Stacking of close-packed layers, with V₂, V₃, V₄ and V₅

An infinite stack of close-packed layers has each layer in position A, B or C, unlike the one below. Let δₖ be 1 if layers i − k and i have the same position, and 0 otherwise. The energy is the sum over i of w = V₂δ₂ + V₃δ₃ + V₄δ₄ + V₅δ₅. Bound the least energy per layer, E₀, over all sequences, for (V₂, V₃, V₄, V₅) = (−1, 4, 2, 3), (2, 3, 1, 1) and (2, 6, 4, 1).

Call a layer h if its two neighbours have the same position, and c otherwise. Then δ₂ = 1 after h, δ₃ = 1 after cc, δ₄ = 1 after chc, hch or hhh and δ₅ = 1 after ccch, cchh, chhc, hccc or hhcc. A sequence is a walk v → v′ on 8 states, the last three symbols, and w(x) is the cost of appending x. For any function u, u(v′) − u(v) telescopes, so E₀ ≥ min [w + u(v′) − u(v)] over all steps. Any cycle's mean cost is an upper bound, and the best u reaches the minimum mean cycle.

For (−1, 4, 2, 3), no step is cheaper than appending h to hcc, so E₀ ≥ −1. Let fₖ(v) = min [w + fₖ₋₁(v′)], with f₀ = 0, be the least cost of k steps from v.

v | w(c) | w(h) | f₁ | f₂ | f₃ | f₄
ccc | 4 | 2 | 2 | 4 | 5 | 4
cch | 2 | 2 | 2 | 3 | 2 | 3
chc | 4 | 1 | 1 | 0 | 1 | 1
chh | 3 | 1 | 1 | 1 | 2 | 1
hcc | 7 | −1 | −1 | 1 | 2 | 1
hch | 2 | −1 | −1 | 0 | 0 | 1
hhc | 7 | 1 | 1 | 0 | 1 | 1
hhh | 0 | 1 | 0 | 1 | 0 | 1

Cutting the walk into free pieces of k steps gives E₀ ≥ min fₖ/k = −1, 0, 0, 1/4. Karp's algorithm finds the cycle (chhh) = 8H, which gives E₀ ≤ 1/4, leaving gaps of 32%, 6.3%, 6.3%, 0. Gaps are relative to the full range of the energy per layer, from the minimum to the maximum mean cycle, 79/20. Take u = min [fₖ − (1/4)k] over k = 0 to 4. Then no excess Δ = w + u(v′) − u(v) − 1/4 is negative:

v | u | Δ(c) | Δ(h)
ccc | 0 | 15/4 | 7/4
cch | 0 | 5/4 | 7/4
chc | −1/2 | 3 | 0
chh | 0 | 9/4 | 0
hcc | −5/4 | 8 | 0
hch | −5/4 | 5/2 | 0
hhc | −1/2 | 6 | 0
hhh | −3/4 | 0 | 3/4

Δ vanishes along hhh → hhc → hch → chh → hhh, which repeats (chhh), the polytype 8H with layers ABCBCBAB, so E₀ = (3V₂ + 2V₄)/4 = 1/4. No other cycle ties. A cheapest fault, …(chhh) h (chhh)…, pays 3/4 on hhh → hhh. Now vary V₄ alone. As E₀ is concave, certificates at the crossings and limits (not shown) prove the whole table.

a ground state | E₀ | range
(h) = 2H | V₄ − 1 | V₄ ≤ 1/2
(chhh) = 8H | (2V₄ − 3)/4 | 1/2 ≤ V₄ ≤ 13/2
(chh) = 9R | (1 + V₄)/3 | 13/2 ≤ V₄ ≤ 29/4
(cchh) = 12R | 11/4 | V₄ ≥ 29/4

For (2, 3, 1, 1), no step is cheaper than appending c to hhh, so E₀ ≥ 0.

v | w(c) | w(h) | f₁ | f₂ | f₃ | f₄
ccc | 3 | 3 | 3 | 4 | 7 | 8
cch | 1 | 3 | 1 | 4 | 5 | 7
chc | 3 | 3 | 3 | 4 | 6 | 8
chh | 1 | 3 | 1 | 3 | 5 | 7
hcc | 4 | 2 | 2 | 3 | 6 | 7
hch | 1 | 2 | 1 | 3 | 5 | 7
hhc | 4 | 3 | 3 | 4 | 6 | 8
hhh | 0 | 3 | 0 | 3 | 4 | 6

So E₀ ≥ min fₖ/k = 0, 3/2, 4/3, 3/2. Karp's algorithm finds the cycle (ch) = 4H, which gives E₀ ≤ 2, leaving gaps of 200%, 50%, 67%, 50%. Gaps are relative to the full range, 1. Take u = min [fₖ − 2k] over k = 0 to 4. Then no excess Δ = w + u(v′) − u(v) − 2 is negative:

v | u | Δ(c) | Δ(h)
ccc | 0 | 1 | 0
cch | −1 | 0 | 1
chc | 0 | 0 | 0
chh | −1 | 0 | 0
hcc | −1 | 3 | 0
hch | −1 | 0 | 0
hhc | 0 | 1 | 0
hhh | −2 | 0 | 1

Δ vanishes along hch → chc → hch, which repeats (ch), the polytype 4H with layers ABCB, so E₀ = (V₂ + 2V₄)/2 = 2. Other cycles, such as (cch) = 6H, (chh) = 9R and (chhh) = 8H, have no excess either. In all, 10 steps on 7 states lie on such cycles. The largest eigenvalue of their adjacency matrix is the root 1.5552 of x⁷ − x⁵ − 2x⁴ − x³ + x + 1, whose logarithm, 0.442, is the residual entropy per layer. Now vary V₅ alone.

a ground state | E₀ | range
(ccchh) = 5H | 2 + V₅ | V₅ ≤ −1
(cchh) = 12R | (7 + 3V₅)/4 | −1 ≤ V₅ ≤ −1/5
(chh) = 9R | (5 + V₅)/3 | −1/5 ≤ V₅ ≤ 1
(ch) = 4H | 2 | V₅ ≥ 1

For (2, 6, 4, 1), no step is cheaper than appending c to hhh, so E₀ ≥ 0.

v | w(c) | w(h) | f₁ | f₂ | f₃ | f₄
ccc | 6 | 3 | 3 | 6 | 7 | 12
cch | 4 | 3 | 3 | 4 | 9 | 12
chc | 6 | 6 | 6 | 8 | 9 | 12
chh | 1 | 6 | 1 | 6 | 9 | 10
hcc | 7 | 2 | 2 | 5 | 6 | 11
hch | 4 | 2 | 2 | 3 | 8 | 11
hhc | 7 | 6 | 6 | 8 | 9 | 13
hhh | 0 | 6 | 0 | 6 | 8 | 9

So E₀ ≥ min fₖ/k = 0, 3/2, 2, 9/4. Karp's algorithm finds the cycle (chh) = 9R, which gives E₀ ≤ 3, leaving gaps of 100%, 50%, 33%, 25%. Gaps are relative to the full range, 3. Take u = min [fₖ − 3k] over k = 0 to 4. Then no excess Δ = w + u(v′) − u(v) − 3 is negative:

v | u | Δ(c) | Δ(h)
ccc | −2 | 3 | 0
cch | −2 | 3 | 0
chc | 0 | 0 | 0
chh | −2 | 0 | 2
hcc | −3 | 5 | 0
hch | −3 | 4 | 0
hhc | 0 | 1 | 0
hhh | −3 | 0 | 3

Δ vanishes along chh → hhc → hch → chh, which repeats (chh), the polytype 9R with layers ABCBCACAB, so E₀ = (2V₂ + V₄ + V₅)/3 = 3. No other cycle ties. A cheapest fault, …(chh) cchh (chh)…, pays 1 on hhc → hcc. Now vary V₅ alone.

a ground state | E₀ | range
(ccchh) = 5H | (16 + 5V₅)/5 | V₅ ≤ −14/5
(cchh) = 12R | (10 + 3V₅)/4 | −14/5 ≤ V₅ ≤ 2/5
(chh) = 9R | (8 + V₅)/3 | 2/5 ≤ V₅ ≤ 5/2
(chhh) = 8H | 7/2 | V₅ ≥ 5/2